Weighted clusters for the spin-1/2 ring-exchange model on the pyrochlore lattice, K = 0.2

Spins 1/2 sit on the infinite pyrochlore lattice (corner-sharing tetrahedra). Its 3D cell has four sites (A1 to A4), and A2(0,0,−1) is A2 shifted by (0,0,−1) cells. Each cell's twelve bonds are equivalent, with J = 1: A1–A2, A1–A2(0,0,−1), A1–A3, A1–A3(1,0,0), A1–A4, A1–A4(0,1,0), A2–A3, A2–A3(1,0,1), A2–A4, A2–A4(0,1,1), A3–A4, A3–A4(−1,1,0).
H = Σ J Sᵢ·Sⱼ + K Σ R counts each bond once, with K = 0.2 and ħ = 1. Each cell has a term R on the rings A1–A2(0,0,−1)–A3(1,0,0)–A4(0,1,0), A1–A2(0,0,−1)–A4(0,1,0)–A3(1,0,0), A1–A2–A3–A4, A1–A2–A4–A3, A1–A3–A2–A4 and A1–A3(1,0,0)–A2(0,0,−1)–A4(0,1,0). It is the cyclic permutation of the four spins plus its inverse. Bound the ground-state energy per site, e.

Bounds are rounded outwards (lower ones down, upper ones up), and a tiny safety margin can shift even round values. Unless stated otherwise, gaps and percentages come from the printed numbers.

Let c be the mean of ⟨S·S⟩ over the bonds and r that of ⟨R⟩ over the rings. Then e = 3c + 0.3 r. One bond has S·S = −3/4, 1/4 at total spin 0, 1, with levels −0.75, 0.25. R lies between −2 and 2. Term by term, e ≥ −3 × 0.75 − (3/2) × 0.4 = −2.8500.

Any state bounds e from above. These repeat a unit along the given cell vectors, perhaps with commuting or disjoint gates on top, so that interval arithmetic can evaluate them on the infinite lattice.
optimized unit | repeated by | e ≤
four unentangled spins | (1,0,0) (0,1,0) (0,0,1) | −0.3166
one 16-site cluster | (1,0,2) (1,0,0) (1,−2,0) | −0.4703
one 16-site cluster joined by three 4-site gates | (1,1,1) (1,−1,1) (1,−1,−1) | −0.5432

For Anderson's cluster bound, spread one cell's total couplings, 12 for c and 1.2 for r, over the matching terms in a cluster, to make an operator W. Averaged over its symmetry copies, ⟨W⟩ = 4e in the ground state, so e ≥ λ/4 for its lowest eigenvalue λ. The weights can be tuned, and other terms added with weights that cancel over equivalent places, since neither changes that average. These are six of 40 clusters tried with tuned weights, each the best trade-off of bound and simplicity in its size range, except III, picked as a weaker contrast:
I, A1 with five of its six neighbours: A1, A2(0,0,−1), A3(1,0,0), A4(0,1,0), A3, A4
II, A1 with its six neighbours: A1, A2, A3, A4, A2(0,0,−1), A3(1,0,0), A4(0,1,0)
III, a bond with four of its eight neighbours and two further sites: A1, A2, A3, A4, A1(0,0,1), A2(0,0,−1), A3(1,−1,0), A4(−1,1,0)
IV, a tetrahedron with six of its twelve neighbours: A1, A2, A3, A4, A1(0,0,1), A3(1,0,1), A4(0,1,1), A2(0,0,−1), A2(−1,0,−1), A2(0,−1,−1)
V, A1 with its six neighbours and six further sites: A1, A2(0,0,−1), A3(1,0,0), A4(0,1,0), A2, A3, A4, A1(0,0,−1), A3(0,0,−1), A4(0,0,−1), A1(0,0,1), A3(1,0,1), A4(0,1,1)
VI, a bond with its eight neighbours and six further sites: A1, A2, A3, A4, A1(0,0,1), A2(0,0,−1), A1(0,0,−1), A2(0,0,1), A3(1,0,0), A4(0,1,0), A3(1,0,1), A4(0,1,1), A3(0,0,1), A3(0,0,−1), A4(0,0,1), A4(0,0,−1)

The table has certified lower bounds on e, with the number of free weights in brackets. The gap is from a row's best bound to the best trial state's energy, relative to 0.6182, that state's depth below the infinite-temperature energy 0.075.
cluster | sites | bonds | equal weights | tuned weights | added pair terms | added four-site terms | gap | seconds
I | 6 | 9 | −0.7501 | −0.6803 (5) | −0.6803 (6) | −0.6575 (17) | 18% | 0.1
II | 7 | 12 | −0.6751 | −0.6334 (1) | none free | none free | 15% | <0.1
III | 8 | 10 | −1.1299 | −0.7234 (2) | none free | −0.7234 (3) | 29% | 0.3
IV | 10 | 15 | −0.8940 | −0.6334 (5) | −0.6334 (7) | −0.6334 (25) | 15% | 0.5
V | 13 | 24 | −0.6696 | −0.6264 (8) | −0.6257 (16) | not run | 13% | 2
VI | 16 | 30 | −0.6747 | −0.6253 (12) | −0.6243 (26) | not run | 13% | 37
On VI, tuned weights close 38% of the gap from −0.6747 and added pair terms 0.76%. The 7 sites of II beat the 8 of III by 0.09.

Number the sites of V from 1 to 13. Each row's terms share its weight evenly.
for | terms | equal weight | mean in a ground state of that W | tuned weight
c | 1–2, 1–5 | 1 | −0.384 | 1.913
c | 1–3, 1–4, 1–6, 1–7 | 2 | 0.000 | 2.437
c | 2–3, 2–4, 5–6, 5–7 | 2 | 0.000 | 2.756
c | 2–8, 5–11 | 1 | −0.313 | 0.952
c | 2–9, 2–10, 5–12, 5–13 | 2 | −0.134 | 1.903
c | 3–4, 6–7 | 1 | −0.750 | 0.815
c | 8–9, 8–10, 11–12, 11–13 | 2 | −0.173 | 0.816
c | 9–10, 12–13 | 1 | −0.405 | 0.408
r | 1–2–3–4, 1–2–4–3, 1–3–2–4, 1–5–6–7, 1–5–7–6, 1–6–5–7 | 0.6 | −0.244 | 0.873
r | 8–2–9–10, 8–2–10–9, 8–9–2–10, 11–5–12–13, 11–5–13–12, 11–12–5–13 | 0.6 | −0.113 | 0.327
Equal weights let c be −0.750 on 3–4 but 0.000 on the equivalent 2–3. Tuning gives these two terms the weights 0.41 and 0.69, and both means become −0.183 in a mixture of the tuned W's lowest states. For total Sᶻ = 1/2, 3/2, 5/2, 7/2, 9/2, W's lowest levels are −2.5057, −2.5056, −2.5009, −2.4631, −1.9482, and no other sector goes below the least of them. With these rounded weights, interval Cholesky factorization proves W ≥ −2.5057, so e ≥ −0.6265. The table's −0.6264 comes from a separate certificate, with the weights tuned to seven decimals.

That optimum still tells apart operators that the lattice makes equivalent. Added terms equalize the sets (a) and (b) in turn, each the best of up to four tried, using five of the eight further free weights.
set | added terms | mean just before its turn | weight
(a) | S·S on 1–9, 1–10, 1–12, 1–13 | 0.035 | −0.046
(a) | S·S on 2–6, 2–7, 3–5, 4–5 | 0.064 | 0.015
(a) | S·S on 3–7, 4–6 | 0.018 | 0
(a) | S·S on 3–8, 4–8, 6–11, 7–11 | 0.037 | 0.062
(a) | S·S on 3–10, 4–9, 6–13, 7–12 | 0.037 | −0.031
(b) | S·S on 2–12, 2–13, 5–9, 5–10 | 0.041 | 0.041
(b) | S·S on 3–11, 4–11, 6–8, 7–8 | 0.0004 | −0.041
The ten earlier weights are now 1.867, 2.457, 2.737, 0.984, 1.871, 0.84, 0.836, 0.408, 0.838, 0.362. With this rounding, W ≥ −2.5033, so e ≥ −0.6259, a gain of 0.0006. With unrounded weights, the two steps bring 61% and 39% of the gain. The table's −0.6257 comes from a separate certificate, with all 16 free weights tuned to seven decimals.

The best lower bound is the table's entry for VI with added pair terms, whose certificate isn't printed. So −0.6243 ≤ e ≤ −0.5432, which is 0.2266 to 0.3077 below the unentangled state's −0.3166. Diagonalizing 20 sites with periods (1,0,2) (1,−1,−1) (0,2,1) gives an uncertified −0.5994.
uncertified mean | optimum of cluster VI | best trial state | difference × coefficient in e
c | −0.1825 | −0.1525 | 0.0900
r | −0.2557 | −0.2861 | −0.0091
The last column adds up to 0.0809, which differs from cluster VI's gap of 0.0811 owing to rounding.

Retuning cluster V, without added terms, at other values of K gives these bounds, beside its uncertified means:
K | e ≥ | c | r
−0.4 | −0.5071 | −0.08 | 0.43
−0.2 | −0.5014 | −0.18 | −0.14
0.4 | −0.7073 | −0.18 | −0.28
0.6 | −0.8470 | −0.09 | −0.65
1 | −1.2353 | −0.09 | −0.65
Used as a trial state at another K, the original ground state has energy e + (1.5 r)(K − 0.2), which can't be below that row's bound. Since e ≤ −0.5432, K = 0.6 gives r ≥ (−0.8470 + 0.5432)/0.6 ≥ −0.507 and K = −0.2 gives r ≤ (−0.5014 + 0.5432)/(−0.6) ≤ −0.069.